How much charge puts NC¹²⁺'s 4fφ level at −3.125?

An electron in ℝ³ has H = −½Δ − λ(7/r_A + 6/r_B) in atomic units, with A and B fixed 0.4 apart. 4fφ is the lowest level with axial angular momentum 3. We enclose the coupling λ at which its energy is −3.125.

Bounds are rounded outwards (lower ones down, upper ones up), and the denominator ⟨P·WP⟩ is rounded down. Gaps come from the printed bounds.

Put ξ = (r_A+r_B)/0.4, η = (r_B−r_A)/0.4 and ψ = (x+iy)³e^(−0.5ξ)P(ξ,η), with AB along z. Times 2r_Ar_B, the equation becomes LP = λWP, with W = 5.2ξ + 0.4η ≥ 4.8 and
LP = −(ξ²−1)(P_ξξ − P_ξ) − 8ξ(P_ξ − 0.5P) − (1−η²)(P_ηη − 0.25P) + 8ηP_η.
L is symmetric for the weight [(ξ²−1)(1−η²)]³e^(−ξ), under which ξ and η are independent, with ⟨ξ⟩ = 266/37, ⟨ξ²⟩ = 2165/37, ⟨ξ³⟩ = 19714/37, ⟨ξ⁴⟩ = 198773/37, ⟨η²⟩ = 1/9, ⟨η⁴⟩ = 1/33, ⟨η⁶⟩ = 5/429 and ⟨η⁸⟩ = 7/1287.

λ is the lowest eigenvalue of this problem, and Temple's bound needs a floor ρ under the second. The values of 1/λ are the eigenvalues of the attraction relative to −½Δ + 3.125. For one charge Z they are (2/5)Z times 1/4 (once), 1/5, 1/6, …, from hydrogen's levels at m = 3. By Weyl's inequality, the sum's second is at most A's second plus B's first. So 1/λ₂ ≤ (14/5)(1/5) + (12/5)(1/4), and ρ = 25/29 will do. Adding the two top ones already gives λ ≥ 10/13.

L acts as
L(1) = 0.25 + 4ξ − 0.25η²,
L(η) = 8.25η + 4ξη − 0.25η³,
L(ξ) = −1 − 7.75ξ + 5ξ² − 0.25ξη²,
L(η²) = −2 + 18.25η² + 4ξη² − 0.25η⁴,
so P = 150 + ξ + 6η + 2η² has LP = 32.5 + 592.25ξ + 49.5η + 5ξ² + 24ξη − η² + 7.75ξη² − 1.5η³ − 0.5η⁴ and WP = 780ξ + 60η + 5.2ξ² + 31.6ξη + 2.4η² + 10.4ξη² + 0.8η³.
Then ⟨P·LP⟩/⟨P·WP⟩ ≈ 727110.7/938052.5, the mean, is between 0.77512 and 0.77513, so λ ≤ 0.77513. The residual f = LP − 0.78WP is
32.5 − 16.15ξ + 2.7η + 0.944ξ² − 0.648ξη − 2.872η² − 0.362ξη² − 2.124η³ − 0.5η⁴.
Averaged over η, f² is about 1035.3 − 1041.8ξ + 322.90ξ² − 30.567ξ³ + 0.89114ξ⁴, and its exact coefficients give ⟨f²⟩ ≤ 941. The variance is at most ⟨f²/W⟩/⟨P·WP⟩, and W ≥ 4.8 puts that under 941/(4.8×938052.5) ≤ 0.000209. Temple's bound, mean − variance/(ρ − mean), is λ ≥ 0.77512 − 0.000209/(25/29 − 0.77513) ≥ 0.7727.

Goerisch's device recovers what W ≥ 4.8 wastes: for any polynomial w, ⟨f²/W⟩ ≤ 2⟨fw⟩ − ⟨Ww²⟩ + ⟨(f−Ww)²⟩/4.8. From 197 at w = 0, the best w of degrees (0,1) in ξ and η gives 56.3 (λ ≥ 0.77442), (1,2) gives 29.3 (λ ≥ 0.77476), (1,4) gives 29.3 (λ ≥ 0.77476), (2,6) gives 26.3 (λ ≥ 0.77479) and (4,8) gives 25.4 (λ ≥ 0.77480).

At w = 0, dropping any term but the 150 from 150 + ξ + 6η + 2η² leaves [0.7721, 0.7752] without 6η, [0.7716, 0.7752] without ξ and [0.7726, 0.7752] without 2η².

Lehmann's method maximizes Temple's bound over all P of given degrees in ξ and η, still with ρ = 25/29. The small w has the same degrees as P, and the large w, which the gap refers to, one more in ξ and two more in η. Each row raises whichever degree turns out to help more.
degrees | λ ≥ (small w) | λ ≥ (large w) | λ ≤ | gap/λ | time
(0,0) | 0.77405 | 0.77492 | 0.77518 | 0.034% | 2 ms
(1,0) | 0.77433 | 0.77501 | 0.77516 | 0.019% | 3 ms
(1,1) | 0.774975 | 0.775080 | 0.775119 | 0.0050% | 6 ms
(2,1) | 0.775022 | 0.775097 | 0.775117 | 0.0026% | 10 ms
(2,2) | 0.7750984 | 0.7751075 | 0.7751151 | 0.00098% | 20 ms
(3,2) | 0.7751096 | 0.7751122 | 0.7751148 | 0.00034% | 40 ms
(4,2) | 0.77511284 | 0.77511371 | 0.77511467 | 0.00012% | 0.1 s
(5,2) | 0.77511391 | 0.77511425 | 0.77511465 | 5.2×10⁻⁵% | 0.2 s

By scaling, charges 7 and 6 at the distance 0.4λ have the energy (−3.125)/λ². By the virial theorem, distance times energy falls as they part, so NC¹²⁺ at 0.4 has 4fφ below (−3.125)/0.775115 ≤ −4.031.